Casimir bounds for Cu₆Fe₃ as a triangular prism with all its sides capped

Sites 1…6 are Cu²⁺ (s = 1/2); sites 7, 8, 9 are Fe³⁺ (s = 5/2). H = Σ J Sᵢ·Sⱼ over 21 bonds (model values, cm⁻¹):
J = 40 on 1–7, 1–9, 2–7, 2–8, 3–8, 3–9, 4–7, 4–9, 5–7, 5–8, 6–8, 6–9
J = 30 on 1–2, 1–3, 2–3, 4–5, 4–6, 5–6
J = −10 on 1–4, 2–5, 3–6
Bound E₀, the lowest of its 13,824 energies, by splitting H into solvable pieces.

Bounds are rounded outwards (lower ones down, upper ones up). Gaps, the slack and its shares come from the printed numbers.

If H is a sum of pieces, E₀ is at least the sum of their lowest eigenvalues. S(A) sums the spins on the sites A, so S(A)² = Σ s(s+1) + 2Σ Sᵢ·Sⱼ. Two such spins of sizes a and b, coupled to c (written a ⊗ b → c), have S(A)·S(B) = [c(c+1) − a(a+1) − b(b+1)]/2. Images are under the 12 symmetries generated by (2 3)(5 6)(7 9), (1 2)(4 5)(8 9) and (1 4)(2 5)(3 6).

Minimizing each bond, E₀ ≥ −6×30×(1/2)×(1/2 + 1) − 3×10×(1/2)×(1/2) − 12×40×(1/2)×(5/2 + 1) = −982.5. That would need S₁·S(2,3,7,9) = −2×0.75 − 2×1.75 = −5, below its minimum −3.5.

A star is a site with some of its neighbours. A linear program shares the couplings among stars:
  15 S₁·S(2,7,9) ≥ −15×(1/2)×(11/2 + 1) = −48.75 [12 images]
  10 S₁·S(7,9) ≥ −10×(1/2)×(5 + 1) = −30; likewise S₂·S(7,8), S₃·S(8,9), S₄·S(7,9), S₅·S(7,8) and S₆·S(8,9)
  −10 S₁·S₄ ≥ −10×(1/2)×(1/2) = −2.5; likewise S₂·S₅ and S₃·S₆
Pairs in several pieces get their full J: 2×15 = 30 on 1–2; 2×15 + 10 = 40 on 1–7 (and pairs equivalent by symmetry). So E₀ ≥ −12×48.75 − 6×30 − 3×2.5 = −772.5. Triangles such as S(1,2,3)² gain nothing. Bicliques such as S(1,5)·S(2,4,7) gain nothing.

S(A)², S(B)² and S(A)·S(B) commute, so mixed pieces are solvable too, bonded or not:
  4.6 S(1,2,3)·S(7,8,9) + 12.9 S(1,2,3)² + 0.15 S(7,8,9)² is least at 3/2 ⊗ 15/2 → 6: 4.6×(−12.75) + 12.9×3.75 + 0.15×63.75 = −0.7125 [2 images]
  2 S₁·S(2,3,7,9) + 0.1 S(2,3,7,9)² is least at 1/2 ⊗ 5 → 9/2: 2×(−3) + 0.1×30 = −3 [6 images]
  −5 S₇·S(3,6,8,9) + 1.5 S(3,6,8,9)² is least at 5/2 ⊗ 4 → 13/2: −5×10 + 1.5×20 = −20 [3 images]
  30.2 S₁·S(7,9) + 1.5 S(7,9)² is least at 1/2 ⊗ 5 → 9/2: 30.2×(−3) + 1.5×30 = −45.6 [6 images]
  −13 S₁·S₄ ≥ −13×(1/2)×(1/2) = −3.25; likewise S₂·S₅ and S₃·S₆
Pairs in several pieces get their full J: 25.8 + 2×2 + 0.2 = 30 on 1–2; 3 − 13 = −10 on 1–4; 30.2 + 4.6 + 3 + 2 + 0.2 = 40 on 1–7; 4.6 + 2×0.2 − 5 = 0 on 1–8; 3×3 + 2×0.3 + 2×0.2 − 2×5 = 0 on 7–8 (and pairs equivalent by symmetry). Subtract the squares' s(s+1) terms, 87.6×0.75 + 29.1×8.75 = 320.325. So E₀ ≥ −2×0.7125 − 6×3 − 3×20 − 6×45.6 − 3×3.25 − 320.325 = −683.1.

Any state's mean energy bounds E₀ from above. A collinear state with 7, 8, 9 down frustrates 1–2, 1–3, 2–3, 4–5, 4–6, 5–6 and gives −12×50 − 3×2.5 + 6×7.5 = −562.5. In a coupled state Sᵢ acts as gᵢS(A) (projection theorem), with g = 1 at first. Joining A to B adds the energy K times the product S(A)·S(B), where K = Σ J gᵢgⱼ over the bonds between them:
  Align S(1,4) to 1: g = 1/2, inner bonds −10×0.25 = −2.5.
  Align S(2,3,5,6) to 2: g = 1/4, inner bonds 2×30×0.25 − 2×10×0.25 = 10.
  Align S(7,9) to 5: g = 1/2.
  S(1,4) with S(7,9), 1 ⊗ 5 → 4: product (20 − 2 − 30)/2 = −6, K = 4×40×(1/2)×(1/2) = 40, energy −240; g scales by (2 − 6)/20 = −1/5 and 6/5.
  S(1,4,7,9) with S₈, 4 ⊗ 5/2 → 13/2: product (48.75 − 20 − 8.75)/2 = 10, K = 0, energy 0; g scales by (20 + 10)/48.75 = 8/13 and 5/13.
  S(1,4,7,8,9) with S(2,3,5,6), 13/2 ⊗ 2 → 9/2: product (24.75 − 48.75 − 6)/2 = −15, K = 4×30×(−4/65)×(1/4) + 4×40×(1/4)×(24/65) + 4×40×(1/4)×(5/13) = 368/13, energy −5520/13.
So E₀ ≤ −2.5 + 10 − 240 − 5520/13 = −17085/26, with S = 9/2.

method | certified E₀ | relative gap to −679.57
21 bonds | ≥ −982.50 | 45%
+ 189 stars | ≥ −772.50 | 14%
+ 14 triangles | ≥ −772.50 | 14%
+ 30 bicliques | ≥ −772.50 | 14%
20 pieces as above | ≥ −683.10 | 0.52%
best mixed pieces found (0.2 s) | ≥ −682.81 | 0.48%
SDP, ⟨O†O⟩ ≥ 0 for O linear in the spins (6 moments, <0.1 s) | ≥ −1117.14 | 64%
SDP, O quadratic (59 moments, <0.1 s) | ≥ −680.68 | 0.16%
collinear | ≤ −562.50 | 17%
coupled | ≤ −657.11 | 3.3%
diagonalization (blocks ≤ 296, <0.1 s) | −679.58 to −679.57 | 0

Uncertified ⟨Sᵢ·Sⱼ⟩, averaged over images, in the ground state (coupled state in brackets): 0.21 (0.24) on 1–2, 0.25 (0.25) on 1–4, −1.48 (−1.44) on 1–7. The last split's slack, −679.57 + 683.1 = 3.53, divides among its pieces by how far their means in that state (from unrounded correlations) exceed their minima:
piece | mean | minimum | share with images
−5 S₇·S(3,6,8,9) + 1.5 S(3,6,8,9)² | −19.34 | −20 | 56%
4.6 S(1,2,3)·S(7,8,9) + 12.9 S(1,2,3)² + 0.15 S(7,8,9)² | −0.29 | −0.7125 | 24%
30.2 S₁·S(7,9) + 1.5 S(7,9)² | −45.530 | −45.6 | 12%
2 S₁·S(2,3,7,9) + 0.1 S(2,3,7,9)² | −2.955 | −3 | 8%
−13 S₁·S₄ | −3.2498 | −3.25 | <0.5%

Diagonalization finds S = 9/2 for the ground state. It puts other total spins, led by 7/2, above −617.45, so at least 62.12 cm⁻¹ higher.